Lowest level of a polyomino of 13 squares with repulsive, hard and free walls

A B C ·
D E F ·
G H I J
K L M ·

In the union of these 13 unit squares, a particle has the energy ∫|∇ψ|² + ∮αψ², so that ∂ψ/∂n + αψ = 0 on the boundary. Here α = 0 (free, or Neumann) along the bottom of KLM and the right of M; α = ∞ (hard, ψ = 0) along the right of CF and the top of J; and α = 2 on every other wall. Bound the lowest eigenvalue λ, in the continuum. Also bound s = ∫ψ² over the walls with α = 2, for the normalized ground state.

Bounds are rounded outwards (lower ones down, upper ones up). Gaps and the bounds on s come from the printed numbers.

Along a straight run of squares, the energy per unit probability is at least the lowest level of an interval with the same length and end coefficients.

direction | runs | length | α at the ends | level ≥
along x | ABC, DEF | 3 | 2, ∞ | 0.819
along x | GHIJ | 4 | 2, 2 | 0.399
along x | KLM | 3 | 0, 2 | 0.202
along y | ADGK, BEHL, CFIM | 4 | 0, 2 | 0.122
along y | J | 1 | 2, ∞ | 5.239

No square's two runs are cheaper than K's, so slicing gives λ ≥ 0.324.

From above, try a piecewise bilinear ψ with these corner values:

 1  2  2  0  ·
 3  6  5  0  ·
 4 11 10  0  0
 6 15 17  9 −1
 6 17 19 20  ·

Summed over A to M, ∫|∇ψ|² = (82 + 76 + 96 + 220 + 156 + 400 + 442 + 192 + 874 + 346 + 610 + 48 + 408)/6 = 1975/3 and ∫ψ² = (364 + 544 + 156 + 1402 + 2382 + 700 + 3136 + 6414 + 3352 + 292 + 4660 + 10428 + 9690)/36 = 10880/9. The integral of ψ² is 331/3 where α = 2. So λ ≤ 7911/10880 ≤ 0.7272.

Hersch's method gives each shared edge its own number p, and adds p∫ψ² over that edge to the energy on one side and −p∫ψ² on the other, which changes nothing in total. Each square then separates into intervals with these Robin coefficients at their ends (α at walls), and λ is at least the lowest square's level. The table gives each interval's two coefficients and its ground state, with rounded constants and coordinates measured within the square, and adds up the exact levels, each rounded down.

square | x ends: ground state | y ends: ground state | level ≥
A | (2, −0.28): sin(0.851x + 0.40) | (−0.72, 2): sinh(0.335(1−y) + 0.17) | 0.723 − 0.113 = 0.610
B | (0.28, 0.68): cos(0.927x − 0.29) | (−0.78, 2): sinh(0.493(1−y) + 0.25) | 0.858 − 0.243 = 0.615
C | (−0.68, ∞): sin(0.949(1−x)) | (−0.8, 2): sinh(0.536(1−y) + 0.27) | 0.900 − 0.288 = 0.612
D | (2, −0.34): sin(0.788x + 0.38) | (−0.43, 0.72): sinh(0.134(1−y) + 0.19) | 0.621 − 0.018 = 0.603
E | (0.34, 0.47): cos(0.869x − 0.37) | (−0.53, 0.78): sinh(0.389(1−y) + 0.55) | 0.754 − 0.151 = 0.603
F | (−0.47, ∞): sin(1.20(1−x)) | (−0.89, 0.8): cosh(0.909(1−y) + 1.4) | 1.431 − 0.826 = 0.605
G | (2, −0.42): sin(0.692x + 0.33) | (−0.21, 0.43): cos(0.348y + 0.54) | 0.479 + 0.120 = 0.599
H | (0.42, 0.13): cos(0.713x − 0.53) | (−0.28, 0.53): sin(0.306(1−y) + 0.52) | 0.508 + 0.093 = 0.601
I | (−0.13, 2.15): sin(1.00(1−x) + 0.44) | (−0.7, 0.89): sinh(0.639(1−y) + 0.90) | 1.009 − 0.408 = 0.601
J | (−2.15, 2): cosh(2.15(1−x) + 1.7) | (2, ∞): sin(2.29(1−y)) | −4.632 + 5.239 = 0.607
K | (2, −0.46): sin(0.637x + 0.31) | (0, 0.21): cos(0.443y) | 0.405 + 0.196 = 0.601
L | (0.46, −0.04): cos(0.593x − 0.66) | (0, 0.28): cos(0.506y) | 0.351 + 0.255 = 0.606
M | (0.04, 0): cos(0.199(1−x)) | (0, 0.7): cos(0.751y) | 0.039 + 0.563 = 0.602

Hence λ ≥ 0.599, set by G. Subdividing tightens this. Each row below uses the optimal p on its grid for the lower bound, and Rayleigh–Ritz with piecewise biquadratic functions for the upper one. Graded parts grow as 1:3:5:… from both ends.

parts per side | numbers p | functions | lower | upper | gap/upper | time
1 | 18 | 62 | 0.603 | 0.649 | 7.1% | 9 ms
2 equal | 88 | 228 | 0.617 | 0.642 | 3.9% | 20 ms
4 graded | 384 | 872 | 0.6302 | 0.6377 | 1.2% | 50 ms
8 graded | 1600 | 3408 | 0.6348 | 0.6370 | 0.35% | 0.2 s
16 graded | 6528 | 13472 | 0.63625 | 0.63683 | 0.091% | 0.8 s

If α = 2 is changed to β, the old ground state shows that the new level is at most 0.63683 + (β − 2)s.

β | lower | upper | hence
1 | 0.53423 | 0.53497 | s ≤ 0.103
1.8 | 0.62172 | 0.62266 | s ≤ 0.0756
2.2 | 0.6481 | 0.6492 | s ≥ 0.0563
3 | 0.6847 | 0.6860 | s ≥ 0.0478

The best biquadratic trial state has s = 0.0660, with 79.0% along the left of ADGK, 13.4% along the bottom of J, 7.0% along the top of ABC and 0.6% along the right of J.